The equation of state of the ionic t–V model on a chain with triangles, four-rings and four sites per cell

Spinless fermions move on an infinite one-dimensional lattice with sites A, B, C and D in each cell. Each cell's bonds, with the far end's cell offset in brackets, are of four types:
  α: A–B, A–B(1)
  β: B–C
  γ: B–D, D–B(1)
  δ: D–D(1)
Coordination numbers are 2 for A, 5 for B, 1 for C, and 4 for D.

  H = Σ_bonds [−t T_ij + V n_i n_j] + Σ_sites ε n_i,

with T_ij = c†_i c_j + h.c. and n_i = c†_i c_i. Here t = 1 and V = 2; ε = 0.5 on A; ε = −0.5 on B, C and D. Let e(n) be the ground-state energy per site at n fermions per site. What do bounds on it prove about the chemical potential, the charge gap at n = 3/4 and phase separation?

Bounds are rounded outwards (lower ones down, upper ones up), and the lines' intercepts down. Percentages come from the printed numbers.

Lower bounds come from Anderson's argument. In a symmetry-averaged state equivalent terms have equal means, so one cell of H − μ Σ n_i has the same mean as any cluster operator h with the same total coefficient for each type of term. That mean is at least the lowest level of h over all particle numbers. The coefficients are optimized on the sites A0 B0 D0 B1 C1 D1, and then on A0 B0 D0 A1 B1 C1 D1 A2 B2 C2 D2 B3 D3, in 3 s a point. Sites are named by position, so B1 is site B of cell 1. Upper bounds are from matrix-product states of bond dimension up to 56. The gap between the two is given relative to the energy that the upper bound gains over uncorrelated sites, filled at random so as to minimize just the on-site terms.

At n = 3/4, with sites numbered from 1 as listed, the coefficients on six sites, at μ = 9.17, round to
  h = −1.37 T_12 − 0.63 T_14 − T_45 − 1.11 T_23 − 0.46 T_34 − 0.43 T_46 − T_36 − 1.45 n_1 n_2 + 5.45 n_1 n_4 + 2 n_4 n_5 − 1.49 n_2 n_3 + 4.91 n_3 n_4 + 0.58 n_4 n_6 + 2 n_3 n_6 − 8.67 n_1 + 2.63 n_2 − 12.3 n_4 − 9.67 n_5 − 6.62 n_3 − 3.05 n_6.
With 0, 1, 2, … fermions the lowest levels are about 0.00, −12.78, −20.33, −25.90, −26.827, −26.820, −25.68. The proved minimum gives e ≥ [−26.8266 + 9.17 × 3]/4 ≥ 0.1708. A separate certificate, not shown, has less rounded coefficients, and its own minimum over all particle numbers gives 0.1719.

The table's other lower bounds, including all those on 13 sites, come from separate certificates that are not shown. Unless stated otherwise, what follows uses the better lower bound in each row. Each certificate holds at every density, as a line of slope μ below e(n).
n | lower bound, 6 sites | lower bound, 13 sites | upper bound | uncorrelated sites | gap | the better bound's line
1/8 | −0.5147 | −0.4392 | −0.4243 | −0.0069 | 3.6% | −0.1506 − 2.309n
1/4 | −0.6592 | −0.6011 | −0.5950 | 0.0972 | 0.88% | −0.4511 − 0.6n
3/8 | −0.7060 | −0.5954 | −0.5675 | 0.3125 | 3.2% | −0.8294 + 0.624n
1/2 | −0.6766 | −0.5016 | −0.4705 | 0.6389 | 2.8% | −0.9571 + 0.911n
5/8 | −0.5259 | −0.3706 | −0.3401 | 1.0764 | 2.2% | −1.5656 + 1.912n
3/4 | 0.1719 | 0.1927 | 0.1942 | 1.6250 | 0.10% | −5.5756 + 7.691n
7/8 | 1.3802 | 1.3963 | 1.4016 | 2.1875 | 0.67% | −7.8332 + 10.548n
Exactly, e(0) = 0 and e(1) = 2.75.

Since e is convex, its slopes on either side of n lie between those of any chords to a lower and a higher density. The best chords give:
  n = 1/8: μ ≥ (−0.4392 − 0)/0.125 ≥ −3.52 and μ ≤ (−0.5950 + 0.4392)/0.125 ≤ −1.24
  n = 1/4: μ ≥ (−0.6011 + 0.4243)/0.125 ≥ −1.42 and μ ≤ (−0.5675 + 0.6011)/0.125 ≤ 0.27
  n = 3/8: μ ≥ (−0.5954 + 0.5950)/0.125 ≥ −0.01 and μ ≤ (−0.4705 + 0.5954)/0.125 ≤ 1.00
  n = 1/2: μ ≥ (−0.5016 + 0.5675)/0.125 ≥ 0.52 and μ ≤ (−0.3401 + 0.5016)/0.125 ≤ 1.30
  n = 5/8: μ ≥ (−0.3706 + 0.4705)/0.125 ≥ 0.79 and μ ≤ (0.1942 + 0.3706)/0.125 ≤ 4.52
  n = 3/4: μ ≥ (0.1927 + 0.3401)/0.125 ≥ 4.26 and μ ≤ (1.4016 − 0.1927)/0.125 ≤ 9.68
  n = 7/8: μ ≥ (1.3963 − 0.1942)/0.125 ≥ 9.61 and μ ≤ (2.75 − 1.3963)/0.125 ≤ 10.83
The charge gap at n = 3/4, the jump of the slope, is at most 9.68 − 4.26 = 5.42. Chords cannot show that it is positive.

If two densities coexist, e is linear between them. That rules out these pairs, and any that enclose them:
  0 and 1/4: mixed with weights 1/2 and 1/2, they have energy at least −0.3006, but e(1/8) ≤ −0.4243;
  1/8 and 3/8: mixed with weights 1/2 and 1/2, they have energy at least −0.5173, but e(1/4) ≤ −0.5950;
  1/4 and 1/2: mixed with weights 1/2 and 1/2, they have energy at least −0.5514, but e(3/8) ≤ −0.5675;
  1/2 and 3/4: mixed with weights 1/2 and 1/2, they have energy at least −0.1545, but e(5/8) ≤ −0.3401;
  5/8 and 7/8: mixed with weights 1/2 and 1/2, they have energy at least 0.5128, but e(3/4) ≤ 0.1942;
  3/4 and 1: mixed with weights 1/2 and 1/2, they have energy at least 1.4713, but e(7/8) ≤ 1.4016.

At a given μ the density minimizes e − μn. A line a + sn and a trial value Φ of e − μn then require a + (s − μ)n ≤ Φ.
  At μ = 0.5 the state with n = 3/8 reaches −0.7550, so n ≥ (−0.7550 + 0.4511)/(−0.6 − 0.5) ≥ 0.27 and n ≤ (−0.7550 + 0.9571)/(0.911 − 0.5) ≤ 0.50.
  At μ = 3 the state with n = 5/8 reaches −2.2151, so n ≥ (−2.2151 + 0.9571)/(0.911 − 3) ≥ 0.60 and n ≤ (−2.2151 + 5.5756)/(7.691 − 3) ≤ 0.72.
  At μ = 5.5 the state with n = 3/4 reaches −3.9308, so n ≥ (−3.9308 + 1.5656)/(1.912 − 5.5) ≥ 0.65 and n ≤ (−3.9308 + 5.5756)/(7.691 − 5.5) ≤ 0.76.
  At μ = 8 the state with n = 3/4 reaches −5.8058, so n ≥ (−5.8058 + 5.5756)/(7.691 − 8) ≥ 0.74 and n ≤ (−5.8058 + 7.8332)/(10.548 − 8) ≤ 0.80.